Barta's bound for the Heisenberg model on a 15-site fragment of the honeycomb lattice

For 15 spins 1/2, H = Σ Sᵢ·Sⱼ over 17 bonds: 1–2, 1–4, 2–5, 3–4, 3–7, 4–8, 5–6, 5–9, 7–10, 8–9, 8–11, 9–12, 10–11, 11–14, 12–13, 12–15, 14–15. Bound the lowest energy E with total Sᶻ = 1/2, and the step from E to the lowest energy with Sᶻ = 3/2.

Bounds are rounded outwards (lower ones down, upper ones up) unless marked “about”. Errors and the step's range come from the printed bounds.

Rotating the sublattice {1,3,5,8,10,12,14} by π about z (Marshall) makes every exchange element −1/2, so E ≥ min Hψ/ψ for any ψ > 0 on the 6435 configurations with 7 spins down. By Lieb–Mattis the ground state has spin (8 − 7)/2 = 1/2, so E is its energy. If a counts antiparallel bonds, ψ = 1 has Hψ/ψ = 4.25 − a. As a is at most 17 and averages 17×2×7×8/(15×14) = 136/15, −12.75 ≤ E ≤ −4.816.

Take ψ = tᵃ with t = 1.31. Exchanging an antiparallel bond's spins adds −½t^(the change in a) to the diagonal energy. The worst configuration at each a:
a | configurations | down spins of the worst | Hψ/ψ
17 | 1 | {1,3,5,8,10,12,14} | −4.25 − ½(6t⁻² + 6t⁻³ + 5t⁻⁴) ≥ −8.182
16 | 2 | {2,4,6,7,9,11,15} | −3.75 − ½(t⁻¹ + 6t⁻² + 5t⁻³ + 4t⁻⁴) ≥ −7.672
15 | 13 | {2,3,5,8,10,12,14} | −3.25 − ½(t² + 1 + t⁻¹ + 6t⁻² + 3t⁻³ + 3t⁻⁴) ≥ −7.915
14 | 61 | {2,4,6,7,8,12,14} | −2.75 − ½(4 + 4t⁻¹ + 5t⁻² + t⁻³) ≥ −7.956
13 | 167 | {1,3,5,9,10,12,14} | −2.25 − ½(t⁴ + 2 + 6t⁻¹ + 4t⁻²) ≥ −8.179
12 | 470 | {1,4,6,9,10,12,14} | −1.75 − ½(t² + t + 6 + 3t⁻¹ + t⁻²) ≥ −7.700
11 | 829 | {1,3,5,7,9,12,14} | −1.25 − ½(t⁴ + t² + 2t + 2 + 3t⁻¹ + 2t⁻²) ≥ −7.619
10 | 1142 | {2,3,5,8,11,13,14} | −0.75 − ½(t³ + 3t² + 5 + t⁻¹) ≥ −7.330
9 | 1233 | {2,3,5,7,9,12,14} | −0.25 − ½(t⁴ + t³ + 3t² + t + 1 + t⁻¹ + t⁻²) ≥ −7.249
8 | 1075 | {2,5,7,8,9,11,14} | 0.25 − ½(2t⁴ + 3t² + t + 1 + t⁻²) ≥ −6.716
7 | 793 | {1,4,6,8,10,11,13} | 0.75 − ½(t⁴ + 2t³ + 4t²) ≥ −6.403
6 | 453 | {2,5,7…11} | 1.25 − ½(2t⁴ + t³ + 3t²) ≥ −5.394
5 | 155 | {3…9} | 1.75 − ½(2t⁴ + 2t³ + t²) ≥ −4.302
4 | 32 | {1…5,8,9} | 2.25 − ½(2t⁴ + 2t²) ≥ −2.412
3 | 9 | {1,2,4,5,6,8,9} | 2.75 − ½(2t⁴ + t³) ≥ −1.320
So E ≥ −8.182. Raising t worsens the row a = 13, and lowering it a = 17. Numerically, those values of a hold 19% and 9.8% of the true state's weight.

For comparison, H is the sum of the stars of 2 and 3 bonds around {1,3,5,8,10,12,14}, with the minima −(2 + 2)/4 and −(3 + 2)/4, so E ≥ −4×1 − 3×1.25 = −7.75.

The eigenvector certifies −6.95409 ≤ E ≤ −6.95408. Barta's and Rayleigh's bounds, each optimized, with parameters counted after symmetry and errors relative to that upper end:
  tᵃ (1 parameter): −8.179 (18%) and −6.622 (4.8%)
  a factor per bond and site (17 parameters, 0.1 s): −7.498 (7.8%) and −6.765 (2.7%)
  + pairs at distance 2 (31 parameters, 0.2 s): −7.410 (6.6%) and −6.852 (1.5%)
  + all pairs (56 parameters, 1 s): −7.225 (3.9%) and −6.908 (0.66%)
Rayleigh's best t is about 1.566, and at its unrounded value Barta's bound is about −11.0.

With 6 spins down, such functions give [−6.761, −6.462]. So by them alone the step lies between −6.761 + 6.908 = 0.147 and −6.462 + 7.225 = 0.763. That sector's eigenvector certifies [−6.48925, −6.48924], and the two eigenvectors narrow the difference to [0.46483, 0.46485].